Freezing one spin at a time: a lower bound for cyclopentadienone in the Hubbard model

The molecule is C₅H₄O, with the SMILES O=C1C=CC=C1. Its six heavy atoms, numbered in that order, have one π orbital each, and the six bonds are 1–2–3–4–5–6 and 2–6. The Hamiltonian is H = −t Σ hᵢⱼ + Σ εᵢnᵢ + U Σ nᵢ↑nᵢ↓, where hᵢⱼ = Σσ (c†ᵢσ cⱼσ + h.c.) hops along a bond. Here t = 1 and U = 1, so energies are in units of t. The site energy εᵢ is −1 on oxygen 1, and 0 elsewhere.

We bound E₀, the lowest energy of this finite lattice model with six π electrons, from below using only 6×6 matrices.

Bounds are rounded outwards (lower ones down, upper ones up), unless marked “about”. Gaps and percentages come from the printed numbers.

The Hückel levels are −2.228, −1.360, −0.618, −0.186, 1.618 and 1.775, so six free electrons close a shell below a gap of 0.432. Minimizing the one-body part and the interaction separately gives about −8.41. From above, the best determinant found gives −6.8809 and a Lanczos vector of spin 0 over 400 determinants gives E₀ ≤ −7.0167, a correlation energy of 0.1358.

Every multiplet has a state with three electrons of each spin. Write H = H↑ + H↓, where H↑ has the up spins' one-body terms and half of the interaction. The down electrons don't move in H↑ (a Falicov–Kimball model), so its minimum is found by freezing them on three atoms, raising those by 0.5, and filling the lowest three levels. H↓ has the same minimum. There are 20 patterns, in 12 symmetry classes, and all were bounded in interval arithmetic in <0.01 s. These are the lowest eight and the highest two. A bond is cut if just one of its ends holds a frozen electron.

frozen on | equivalent patterns | bonds cut | moving electrons there | energy ≥
{2, 4, 5} | 1 | 5 | 0.97 | −3.6486
{2, 3, 5} | 2 | 5 | 0.93 | −3.6418
{2, 3, 4} | 2 | 3 | 1.23 | −3.5603
{2, 3, 6} | 1 | 3 | 1.19 | −3.5490
{3, 4, 5} | 2 | 2 | 1.24 | −3.5349
{1, 2, 4} | 2 | 4 | 1.33 | −3.5096
{1, 2, 3} | 2 | 2 | 1.33 | −3.4922
{3, 4, 6} | 2 | 4 | 1.25 | −3.4914
{1, 3, 6} | 1 | 5 | 1.39 | −3.4294
{1, 3, 4} | 2 | 3 | 1.48 | −3.4246

With {2, 4, 5} frozen, the filled levels are −2, −1.149 and −0.500, and the next is 0.107. No pattern cuts more than its five bonds. Before rounding, the filled levels add up to the table's first energy, so E₀ ≥ 2×(−3.6486) = −7.2972. That closes 80% of the distance from −8.41 to the upper bound and leaves 207% of the correlation energy.

Nothing yet makes the frozen and the moving electrons share one density, as the two spins do at Sᶻ = 0 in any multiplet. Adding Σ wᵢ(nᵢ↑ − nᵢ↓) to H↑ and subtracting it from H↓ leaves H unchanged, and keeps the halves mirror images. A moving electron now pays wᵢ and a frozen one −wᵢ. The table gives mean densities per spin and atom for the pattern above, each rounded on its own, and tuned values of w, with w₁ = 0.

equivalent atoms | frozen | moving | trial state | w
1 | 0 | 0.78 | 0.59 | 0
2 | 1 | 0.29 | 0.40 | −0.13
3, 6 | 0 | 0.63 | 0.53 | −0.08
4, 5 | 1 | 0.34 | 0.48 | −0.12

lowest patterns now | bonds cut | filled levels' sum ≥ | Σw over the pattern | energy ≥
{1, 3, 5} | 5 | −3.7485 | −0.2 | −3.5485
{2, 3, 5} | 5 | −3.8731 | −0.33 | −3.5431
{1, 3, 6} | 5 | −3.7028 | −0.16 | −3.5428
{1, 2, 3} | 2 | −3.7494 | −0.21 | −3.5394
{1, 2, 4} | 4 | −3.7570 | −0.25 | −3.5070
{2, 3, 6} | 3 | −3.7919 | −0.29 | −3.5019

So E₀ ≥ 2×(−3.5485) = −7.0970, and the gap shrinks by 71%, to 59% of the correlation energy. For other U and electron numbers N the same steps give:

U | N | a lowest pattern at w = 0 | bonds cut | E₀ ≥ | with tuned w | E₀ ≤ (determinant)
−4 | 6 | {1, 3, 5} | 5 | −17.368 | −17.146 | −16.302
0.5 | 6 | {2, 4, 5} | 5 | −7.817 | −7.705 | −7.644
2 | 6 | {2, 3, 5} | 5 | −6.482 | −6.103 | −5.423
4 | 6 | {2, 3, 5} | 5 | −5.368 | −4.708 | −3.485
8 | 6 | {2, 3, 5} | 5 | −4.143 | −3.264 | −2.249
16 | 6 | {2, 3, 5} | 5 | −3.185 | −2.218 | −1.624
1 | 4 | {3, 6} | 4 | −6.858 | −6.503 | −6.390
1 | 8 | {2, 3, 4, 5} | 3 | −6.413 | −6.108 | −6.027